Rydberg blockade on a 23-site patch of the honeycomb lattice, at detuning Δ = −1

23 atoms sit on a triangular grid of spacing 1 (dots are empty):
 1   2   .   .   .
   .   3   4   .   5
 .   .   .   6   7
   .   8   9   .  10
11  12   .  13   .
   .  14  15   .  16
 .   .   .  17  18
   .  19  20   .  21
22  23   .   .   .
A radius of 1.9 blockades 58 pairs. No such pair may be doubly excited. In units of half the Rabi frequency, H = −Σ σˣᵢ − Δk on the allowed configurations, where k counts excited atoms and Δ = −1. Bound the lowest energy E₀.

Bounds, including those on Hψ/ψ, ⟨k⟩ and the cliques' levels, are rounded outwards (lower ones down, upper ones up). Widths come from the printed bounds.

Keeping the blockade only inside the cliques {1,2,3}, {4}, {5,6,7,10}, {8,11,12,14}, {9,13,15}, {16,17,18,21}, {19,20,23}, {22} enlarges the space, which can only lower the energy. Each clique is then a superatom whose drive grows as √size, with lowest level −(−1 + √(1 + 4×4))/2 > −1.562, −(−1 + √(1 + 4×3))/2 > −1.303 and −(−1 + √(1 + 4×1))/2 > −0.619, so E₀ ≥ −3×1.562 − 3×1.303 − 2×0.619 = −9.833.

Off-diagonal elements are ≤ 0, so E₀ ≥ min Hψ/ψ for any ψ > 0 (Barta). The N(k) configurations with k excitations leave at most F(k) atoms free to be excited. Take ψ = 0.44ᵏ. Then Hψ/ψ (last column) is lowest for an excited set that leaves the most free:
k | N | such a set | its free atoms | F | −k/0.44 + k − 0.44F ≥
0 | 1 | {} | {1…23} | 23 | −10.12
1 | 23 | {1} | {4…23} | 20 | −10.08
2 | 195 | {1,22} | {4…18,20,21} | 17 | −10.03
3 | 784 | {1,4,5} | {8,11…23} | 14 | −9.98
4 | 1590 | {1,4,5,22} | {8,11…18,20,21} | 11 | −9.94
5 | 1562 | {1,4,5,11,22} | {13,15,16,17,18,20,21} | 7 | −9.45
6 | 633 | {1,4,5,20,21,22} | {8,11,12,13,14} | 5 | −9.84
7 | 81 | {1,4,5,13,20,21,22} | {11,12} | 2 | −9.79
8 | 2 | {1,4,5,11,13,20,21,22} | {} | 0 | −10.19
So this ψ gives E₀ ≥ −10.19. From above, ψ = 0.35ᵏ weights the rows by N×0.1225ᵏ, mostly k = 0 (11.6%), k = 1 (32.8%), k = 2 (34.1%), k = 3 (16.8%) and k = 4 (4.2%). The unrounded weights give ⟨k⟩ ≥ 1.706, so E₀ ≤ −(−1 + 2/0.35)⟨k⟩ ≤ −8.04.

Now let ψ be any function of k. Barta gives E₀ ≥ −9.96 if every ratio r(k) = ψ(k+1)/ψ(k) has F(k)r(k) ≤ 9.96 + k − k/r(k−1). Rounding each down:
  r(0) = 9.96/23 → 0.433
  r(1) = (9.96 + 1 − 1/0.433)/20 → 0.4325
  r(2) = (9.96 + 2 − 2/0.4325)/17 → 0.4315
  r(3) = (9.96 + 3 − 3/0.4315)/14 → 0.4291
  r(4) = (9.96 + 4 − 4/0.4291)/11 → 0.4216
  r(5) = (9.96 + 5 − 5/0.4216)/7 → 0.4429
  r(6) = (9.96 + 6 − 6/0.4429)/5 → 0.4825
  r(7) = (9.96 + 7 − 7/0.4825)/2 → 1.2261
and finally 9.96 + 8 − 8/1.2261 ≈ 11 ≥ 0. This is a tridiagonal eigenproblem with squared off-diagonals (k+1)F(k) = 23, 40, 51, 56, 55, 42, 35, 16. Rayleigh's upper bound replaces F(k) by its mean (k+1)N(k+1)/N(k), giving 23, 2²×195/23 ≈ 33.9, 3²×784/195 ≈ 36.2, 4²×1590/784 ≈ 32.4, 5²×1562/1590 ≈ 24.6, 6²×633/1562 ≈ 14.6, 7²×81/633 ≈ 6.27, 8²×2/81 ≈ 1.58.

Or each excited atom brings its own factor:
atoms | neighbours | factor | true occupation ≈
1, 22 | 1: {2,3} | 0.47 | 0.15
2, 23 | 2: {1,3,4} | 0.42 | 0.10
5, 21 | 5: {6,7,10} | 0.46 | 0.14
11 | 11: {8,12,14} | 0.42 | 0.14
3, 19 | 3: {1,2,4,6,8} | 0.42 | 0.07
4, 20 | 4: {2,3,6,7,9} | 0.47 | 0.09
7, 18 | 7: {4,5,6,9,10} | 0.33 | 0.07
10, 16 | 10: {5,6,7,13,16} | 0.43 | 0.08
12 | 12: {8,9,11,14,15} | 0.42 | 0.08
8, 14 | 8: {3,6,9,11,12,13,14} | 0.34 | 0.05
9, 15 | 9: {4,6,7,8,12,13,15} | 0.42 | 0.06
6, 17 | 6: {3,4,5,7,8,9,10,13} | 0.28 | 0.03
13 | 13: {6,8,9,10,14,15,16,17} | 0.46 | 0.06
Of the 4871 configurations, none is worse than the first of these three:
  {2,6,14,16,20,22} excited, none free: 6 − 1/0.42 − 1/0.28 − 1/0.34 − 1/0.43 − 2/0.47 ≥ −9.475
  {1,4,5,8,15,16,19} excited, none free: 7 − 2/0.47 − 1/0.46 − 1/0.34 − 2/0.42 − 1/0.43 ≥ −9.458
  {2,5,9,14,16,20,22} excited, none free: 7 − 2/0.42 − 1/0.46 − 1/0.34 − 1/0.43 − 2/0.47 ≥ −9.458
So E₀ ≥ −9.475, against −10.19 with one factor.

Barta's and Rayleigh's bounds, each optimized separately, with parameters counted after symmetry and widths relative to the 8.1934 that driving provably gains:
  ψ(k), from the two tridiagonal eigenvalues (8 parameters): [−9.9560, −8.0706], 23%
  a factor per excited atom (13 parameters): [−9.3971, −8.1786], 15%
  × a function of k (20 parameters, 0.1 s): [−8.8493, −8.1816], 8.1%
  × a factor per free atom (30 parameters, 0.2 s): [−8.2749, −8.1931], 1.0%
  × pair factors at distance 2 in the blockade graph (69 parameters, 3 s): [−8.2355, −8.1932], 0.52%
  eigenvector (all 4871 configurations): [−8.1935, −8.1934]

Elsewhere ψ(k) gives [−4.96, −4.49] at Δ = −4, [−13.17, −10.28] at Δ = 0, [−22.84, −17.86] at Δ = 2 and [−160.81, −160.07] at Δ = 20. For large Δ the ends approach −8Δ − 16/Δ and −8Δ − 1.58/Δ.